Boundary terms in a cluster bound for the Hubbard model on a chain with four-rings and four sites per cell at n = 1

Spin-½ electrons move on an infinite one-dimensional lattice with sites A, B, C and D in each cell. Each cell's bonds, with the far end's cell offset in brackets, are of two types:
  α: A–C
  β: B–C, C–D, C–B(1), C–D(1)
Coordination numbers are 1 for A, 2 for B and D, and 5 for C.

  H = −Σ_bonds t T_ij + Σ_sites (U/2) q_i²,

with T_ij = Σ_σ (c†_iσ c_jσ + h.c.) and q_i = n_i − 1. Here t = 1 and U = 6. There is n = 1 electron per site, and e is the ground-state energy per site.

Take the cluster A0 B0 C0 B1 C1 D1, with sites numbered 1 to 6 in that order. Sites are named by position, so B1 is site B of cell 1. Which equalities between the means of equivalent operators raise its lower bound on e most, once the weights of H's own terms are optimized?

Bounds are rounded outwards (lower ones down, upper ones up). Gaps and percentages come from the printed numbers.

Averaging a ground state over the lattice's symmetries keeps its energy and gives equivalent terms equal means. The equivalent sites are B ~ D. So if a cluster operator h has the same total coefficient, for each type of term, as one cell of H, then 4e = ⟨h⟩, which is at least the lowest level λ of h over all sectors of particle number and Sᶻ. Particle–hole symmetry makes a chemical potential unnecessary. A cluster's means refer to the lowest state of h, or to a mixture if there are several. The cluster has the bonds α 13, β 23 34 36 45 56. Equal weights give
  h = −T_13 − 0.8(T_23 + T_34 + T_36 + T_45 + T_56) + 3 q_1² + 2(q_2² + q_4² + q_6²) + 1.5(q_3² + q_5²),
and e ≥ −0.5897. The largest sector has 400 states. Some of the means that should agree are (uncertified)
  q_2² 0.084, q_4² 0.131, q_6² 0.131;
  q_3² 0.232, q_5² 0.170;
  T_23 0.825, T_34 0.556, T_36 0.556, T_45 0.901, T_56 0.901.
The optimized weights round to
  h = −T_13 − 0.64 T_23 − 2.35(T_34 + T_36)/2 − 1.01(T_45 + T_56)/2 + 3 q_1² + 0.57 q_2² + 5.43(q_4² + q_6²)/2 + 3.25 q_3² − 0.25 q_5².
With 0, 1, 2, … electrons the lowest levels are about 12.00, 6.94, 3.04, 0.42, −1.48, −2.073, −2.077, −2.073, −1.48, 0.42, 3.04, 6.94, 12.00. The proved minimum gives e ≥ −2.0774/4 ≥ −0.5194.

Upper bounds come from trial states. Uncorrelated sites, filled at random so as to minimize just the on-site terms, have energy 0. A Hartree–Fock state (local spins up to 0.47, a net spin of 0.25 per site) gives e ≤ −0.3826. Matrix-product states of bond dimension 16, 40 and 100 give e ≤ −0.4285, −0.4287 and −0.4288, the last with Sᶻ = 1 per cell. A gap is the distance from a lower bound to −0.4288, relative to the energy 0.4288 gained over the uncorrelated sites.

If operators F and G are equivalent in the lattice, a multiple of F − G may be added to h, and the best one forces ⟨F⟩ = ⟨G⟩. We write S_i for the spin at i, X_ij = Σ_σ (c†_iσ c_jσ + h.c.)(n_i,−σ − ½), Y_ij = Σ_σ (c†_iσ c_jσ + h.c.)(n_i,−σ − n_j,−σ)², S_ij = ½ c†_i σ c_j + h.c. (σ being the Pauli matrices) and R_kij = c†_k↑ c†_k↓ (c_i↓ c_j↑ + c_j↓ c_i↑) + h.c. For the five types of operator whose means disagree most, among simple ones on up to three orbitals, imposing just the most violated relation gives
  S_5·S_46 − S_3·S_46, with mean 0.098: e ≥ −0.5160;
  S_2·S_3 − S_4·S_5, with mean 0.076: e ≥ −0.5176;
  Y_56 − Y_23, with mean 0.074: e ≥ −0.5143;
  X_21 − X_61, with mean 0.034: e ≥ −0.5171;
  q_6² T_13 − q_2² T_13, with mean 0.022: e ≥ −0.5187.
Each step below makes such trials and keeps the best, reoptimizing all coefficients. An arrow is a translation, and ~ another symmetry.
step | F | G | their sites | ⟨F⟩, ⟨G⟩ before | both after | lower bound | its rise as a share of the starting gap
1 | Y_56 | Y_23 | C1 D1 ~ B0 C0 | 0.666, 0.592 | 0.610 | −0.5143 | 5.6%
2 | X_21 | X_41 | B0 A0 ~ B1 A0 | 0.075, 0.037 | 0.050 | −0.5115 | 3.1%
3 | Y_45 | Y_36 | B1 C1 ~ C0 D1 | 0.650, 0.601 | 0.620 | −0.5095 | 2.2%
4 | S_3·S_4 | S_4·S_5 | C0 B1 ~ B1 C1 | −0.259, −0.301 | −0.274 | −0.5090 | 0.6%
5 | R_316 | R_312 | C0 A0 D1 ~ C0 A0 B0 | 0.098, 0.089 | 0.093 | −0.5083 | 0.8%
6 | Y_36 | Y_23 | C0 D1 ~ B0 C0 | 0.622, 0.607 | 0.614 | −0.5077 | 0.7%
7 | S_2·S_3 | S_5·S_6 | B0 C0 ~ C1 D1 | −0.259, −0.298 | −0.271 | −0.5073 | 0.4%
8 | X_53 | X_35 | C1 C0 ~ C0 C1 | 0.047, 0.035 | 0.040 | −0.5070 | 0.3%
9 | q_3 T_12 | q_3 T_14 | C0 A0 B0 ~ C0 A0 B1 | −0.088, −0.098 | −0.092 | −0.5064 | 0.7%
10 | S_3·S_6 | S_2·S_3 | C0 D1 ~ B0 C0 | −0.261, −0.280 | −0.270 | −0.5061 | 0.3%
11 | X_12 | X_14 | A0 B0 ~ A0 B1 | 0.065, 0.050 | 0.056 | −0.5059 | 0.2%
12 | q_6² T_13 | q_2² T_13 | D1 A0 C0 ~ B0 A0 C0 | 0.072, 0.061 | 0.068 | −0.5057 | 0.2%

At step 2 the largest mismatch, 0.066 between S_2·S_3 and S_4·S_5, would have gained 0.0013, against 0.0028 for the one kept.

Optimizing the weights of H's terms imposes 7 relations and gives −0.5194. Whole families, with P_ij = c†_i↑ c†_i↓ c_j↓ c_j↑ + h.c., add to that:
family | more relations | lower bound | share of that gap closed
+ Y_ij | 4 | −0.5120 | 8.2%
+ q_k² S_i·S_j | 22 | −0.5122 | 7.9%
+ S_i·S_j | 6 | −0.5156 | 4.2%
+ S_k·S_ij | 8 | −0.5160 | 3.8%
+ X_ij | 8 | −0.5165 | 3.2%
+ q_k² T_ij | 14 | −0.5168 | 2.9%
+ q_i² q_j² | 6 | −0.5175 | 2.1%
+ R_kij | 8 | −0.5178 | 1.8%
+ P_ij | 6 | −0.5181 | 1.4%
+ q_k T_ij | 8 | −0.5182 | 1.3%
+ q_i q_j | 6 | −0.5182 | 1.3%
+ the families on up to two orbitals together | 36 | −0.5066 | 14%
+ the families on up to three orbitals together | 96 | −0.5008 | 21%
The first eight families' largest mismatches at the optimized weights are Y_45 0.666 against Y_23 0.592; q_2² S_1·S_3 −0.001 against q_4² S_1·S_3 −0.021; S_2·S_3 −0.245 against S_4·S_5 −0.321; S_5·S_46 0.029 against S_3·S_46 −0.069; X_21 0.072 against X_41 0.038; q_6² T_13 0.076 against q_2² T_13 0.054; q_4² q_5² 0.066 against q_2² q_3² 0.059; R_546 0.112 against R_346 0.104.
The last row took 22 s from a warm start, and the twelve chosen relations reach 74% of its gain over their starting point.

The gap 0.0720 of the best bound splits among the terms of H by the difference of their uncertified means:
term | coefficient per site | mean in the bound | in the best trial state | part of the gap
q_i² on A | 0.75 | 0.05259 | 0.05812 | 0.004
q_i² on B and D | 1.5 | 0.12165 | 0.08868 | −0.049
q_i² on C | 0.75 | 0.20217 | 0.19744 | −0.004
T_ij on α bonds | −0.25 | 0.63652 | 0.69743 | −0.015
T_ij on β bonds | −1 | 0.71514 | 0.57913 | 0.136

Result: −0.5008 ≤ e ≤ −0.4288, a gap of 17%. The lower bound comes from adding the families on up to three orbitals together, by a separate certificate that is not shown. The best mean-field energy found, −0.3826, is too high by 0.0462 to 0.1182.